A lower bound worked in full for NCl⁺ at 3 Å, (3e, 4o)

The bond is stretched from 1.50 to 3 Å. H is the Coulomb Hamiltonian of 3 electrons in the 4 natural orbitals of a ²B₂ CASSCF/cc-pVDZ solution, with 10 inner orbitals (6 a₁, 2 b₁, 2 b₂) kept full.

Orbitals (C2v labels; main atomic weights):
1 (a₁): σ; N 2p 56%, Cl 3p 44%
2 (b₂): N 2pπ
3 (a₁): σ*; Cl 3p 56%, N 2p 43%
4 (b₁): N 2pπ

With E_pq = Σ_σ a†_pσ a_qσ, and leaving out the constant energy of the nuclei and inner orbitals, H = Σ h_pq E_pq + ½ Σ (pq|rs)(E_pq E_rs − δ_qr E_ps). The integrals below, rounded to whole millihartrees (mEh), define this finite model, whose lower bounds say nothing about the continuum. Those not related to them by permutation symmetry are zero.
h₁₁ = −1602, h₂₂ = −1955, h₃₃ = −1483, h₄₄ = −1878, h₁₃ = −419
(11|11) = 428, (22|22) = 786, (33|33) = 432, (44|44) = 673, (11|22) = 461, (11|33) = 425, (11|44) = 434, (22|33) = 430, (22|44) = 651, (33|44) = 404
(12|12) = 21, (13|13) = 234, (14|14) = 20, (23|23) = 19, (24|24) = 36, (34|34) = 17
(11|13) = 83, (12|23) = 20, (13|22) = 261, (13|33) = 45, (13|44) = 233, (14|34) = 18

Enclose its lowest doublet energy E by a trial state and a certificate short enough to check.

Energy bounds are rounded outwards (lower ones down, upper ones up), and floors on eigenvalues are rounded down. Gaps come from the printed energies.

The determinant Φ with occupations |2100⟩ has E₀ = 2h₁₁ + h₂₂ + (11|11) + 2(11|22) − (12|12) = −3830. These orthogonal functions have its spin:
E₃₁²Φ/2, with coupling to Φ (13|13) = 234, lies −2h₁₁ + 2h₃₃ − (11|11) + (33|33) − 2(11|22) + 2(22|33) + (12|12) − (23|23) = 182 above it
E₂₁E₃₂Φ, with squared norm 2 and coupling to Φ −h₁₃ − (11|13) + 2(12|23) − (13|22) = 115
On Φ and these, H − E₀ has the lower triangle [0; 234, 182; 115, 93, 1]. The coefficients 1, −0.63, −0.17 give E ≤ −3830 − 241.7547/1.4547 ≤ −3996.18. Full CI, which is numerically exact, gives E ≤ −4007.069, so the correlation energy E₀ − E is 177.069 mEh.

On 3 electrons, H is a sum over pairs of K = (h + h′)/2 + v, where h and h′ act on the pair's two electrons and v is their repulsion. A doublet has on average 1.5 singlet and 1.5 triplet pairs. Each costs at least K's lowest eigenvalue for its spin (the D condition). The normalized pair 11 has 2×(−1602)/2 + 428 = −1174.0, and 12 has (−1602 − 1955)/2 + 461 ± 21. Here are K's blocks, as rounded lower triangles, each with a floor on its eigenvalues that was proved by exact elimination.
Singlet 11, 13, 22, 33, 44: [−1174.0; −178.9, −883.5; 21.0, 28.3, −1169.0; 234.0, −232.6, 19.0, −1051.0; 20.0, 25.5, 36.0, 17.0, −1205.0] ≥ −1354.8
Singlet 12, 23: [−1296.5; 71.5, −1270.0] ≥ −1356.0
Singlet 14, 34: [−1286.0; 41.5, −1259.5] ≥ −1316.4
Singlet 24: −1229.5
Triplet 12, 23: [−1338.5; −31.5, −1308.0] ≥ −1358.3
Triplet 13: −1351.5
Triplet 14, 34: [−1326.0; 5.5, −1293.5] ≥ −1327.0
Triplet 24: −1301.5
So E ≥ −1.5×1356.0 − 1.5×1358.3 ≥ −4071.5, a gap of 36% of the correlation energy.

Holes give the Q condition. The full shell has the Fock elements F₁₁ = −1602 + 428 + 2×461 − 21 + 2×425 − 234 + 2×434 − 20 = 1191, F₂₂ = −1955 + 786 + 2×461 − 21 + 2×430 − 19 + 2×651 − 36 = 1839, F₃₃ = −1483 + 432 + 2×425 − 234 + 2×430 − 19 + 2×404 − 17 = 1197, F₄₄ = −1878 + 673 + 2×434 − 20 + 2×651 − 36 + 2×404 − 17 = 1700 and F₁₃ = 659, and the energy tr(h + F) = −991. Its 5 holes have −F for h and the same repulsion, and form 4 singlet and 6 triplet pairs.
Singlet 11, 13, 22, 33, 44: [−167.5; −115.6, 62.0; 21.0, 28.3, −133.5; 234.0, −169.4, 19.0, −166.5; 20.0, 25.5, 36.0, 17.0, −177.0] ≥ −404.8
Singlet 12, 23: [−275.5; 116.3, −310.0] ≥ −410.4
Singlet 14, 34: [−268.8; 86.3, −303.3] ≥ −374.1
Singlet 24: at least −197.8
Triplet 12, 23: [−317.5; −76.3, −348.0] ≥ −410.6
Triplet 13: −406.0
Triplet 14, 34: [−308.8; 50.3, −337.3] ≥ −375.4
Triplet 24: at least −269.8
So E ≥ −991 − 4×410.4 − 6×410.6 = −5096.2, a gap of 615%.

Subtracting squares first does better. Let γ_pq = ⟨E_pq⟩ and Γ_pq,rs = Σ_στ ⟨a†_pσ a†_qτ a_sτ a_rσ⟩ = Γ_qp,sr = Γ_rs,pq in a real state, so that ⟨H⟩ = Σ h_pq γ_pq + ½ Σ (pr|qs) Γ_pq,rs. ‖B‖² is ⟨B†B⟩ summed over any spin components, and P†_pq = a†_p↑a†_q↓ + a†_q↑a†_p↓ (one term if p = q).
s₁ = ‖P†₁₁ + 0.61P†₃₃ − 0.29P†₁₃‖² = 1.5403 − 1.0841γ₁₁ − 0.4562γ₃₃ + 0.9338γ₁₃ + 0.5Γ₁₁,₁₁ + 0.0841Γ₁₃,₁₃ + 0.0841Γ₁₃,₃₁ + 0.18605Γ₃₃,₃₃ − 0.58Γ₁₁,₁₃ + 0.61Γ₁₁,₃₃ − 0.3538Γ₁₃,₃₃
s₂ = ‖−0.99E₂₂ − 0.88E₁₃ − 0.57E₃₁ + 1‖² = 1 + 0.3249γ₁₁ − 0.9999γ₂₂ + 0.7744γ₃₃ − 2.9γ₁₃ + 1.0993Γ₁₃,₃₁ + 0.9801Γ₂₂,₂₂ + 1.0032Γ₁₁,₃₃ + 2.871Γ₁₂,₃₂
s₃ = ‖E₁₃ + 0.65E₃₁ − 0.63E₂₂ + 0.63‖² = 0.3969 + 0.4225γ₁₁ − 0.3969γ₂₂ + γ₃₃ + 2.079γ₁₃ + 1.4225Γ₁₃,₃₁ + 0.3969Γ₂₂,₂₂ + 1.3Γ₁₁,₃₃ − 2.079Γ₁₂,₃₂

In ⟨H⟩ − 77.3s₁ − 22.4s₂ − 4.9s₃, these coefficients change:
constant: −1.5403×77.3 − 22.4 − 0.3969×4.9 = −143.41
γ₁₁: −1602 + 1.0841×77.3 − 0.3249×22.4 − 0.4225×4.9 ≈ −1527.55
γ₂₂: −1955 + 0.9999×22.4 + 0.3969×4.9 ≈ −1930.66
γ₃₃: −1483 + 0.4562×77.3 − 0.7744×22.4 − 4.9 ≈ −1469.98
γ₁₃: −838 − 0.9338×77.3 + 2.9×22.4 − 2.079×4.9 ≈ −855.41
Γ₁₁,₁₁: 214 − 0.5×77.3 = 175.35
Γ₁₃,₁₃: 425 − 0.0841×77.3 ≈ 418.5
Γ₁₃,₃₁: 234 − 0.0841×77.3 − 1.0993×22.4 − 1.4225×4.9 ≈ 195.9
Γ₂₂,₂₂: 393 − 0.9801×22.4 − 0.3969×4.9 ≈ 369.1
Γ₃₃,₃₃: 216 − 0.18605×77.3 ≈ 201.62
Γ₁₁,₁₃: 166 + 0.58×77.3 ≈ 210.83
Γ₁₁,₃₃: 234 − 0.61×77.3 − 1.0032×22.4 − 1.3×4.9 ≈ 158.01
Γ₁₂,₃₂: 522 − 2.871×22.4 + 2.079×4.9 ≈ 467.88
Γ₁₃,₃₃: 90 + 0.3538×77.3 ≈ 117.35
Sharing each, unrounded, among its equal moments gives new integrals, and a new K.
Singlet 11, 13, 22, 33, 44: [−1176.85; −153.35, −884.36; 21.00, 28.28, −1192.46; 158.01, −219.45, 19.00, −1066.75; 20.00, 25.46, 36.00, 17.00, −1205.00] ≥ −1289.83
Singlet 12, 23: [−1247.10; 40.09, −1251.32] ≥ −1289.36
Singlet 14, 34: [−1248.77; 37.15, −1252.99] ≥ −1288.09
Singlet 24: at least −1217.33
Triplet 12, 23: [−1289.10; −0.09, −1289.32] ≥ −1289.36
Triplet 13: at least −1276.18
Triplet 14, 34: [−1288.77; 1.15, −1286.99] ≥ −1289.34
Triplet 24: at least −1289.33
So E ≥ −143.41 − 1.5×1289.83 − 1.5×1289.36 ≥ −4012.20, a gap of 2.9%, and with the short trial state −4012.20 ≤ E ≤ −3996.18.

What each square buys, with the weights optimized afresh each time:
square | E ≥ with those up to it | E ≥ with all but it
s₁ | −4037.3 | −4046.7
s₂ | −4015.4 | −4037.3
s₃ | −4012.2 | −4015.4

A semidefinite program over all squares of aa, a†a† and a†a (DQG) certifies −4009.42 (a gap of 1.3%, in 0.05 s). Adding T1 and T2′, the sums of two squares of cubic operators whose three-electron terms cancel, gives −4007.070 (exact but for rounding).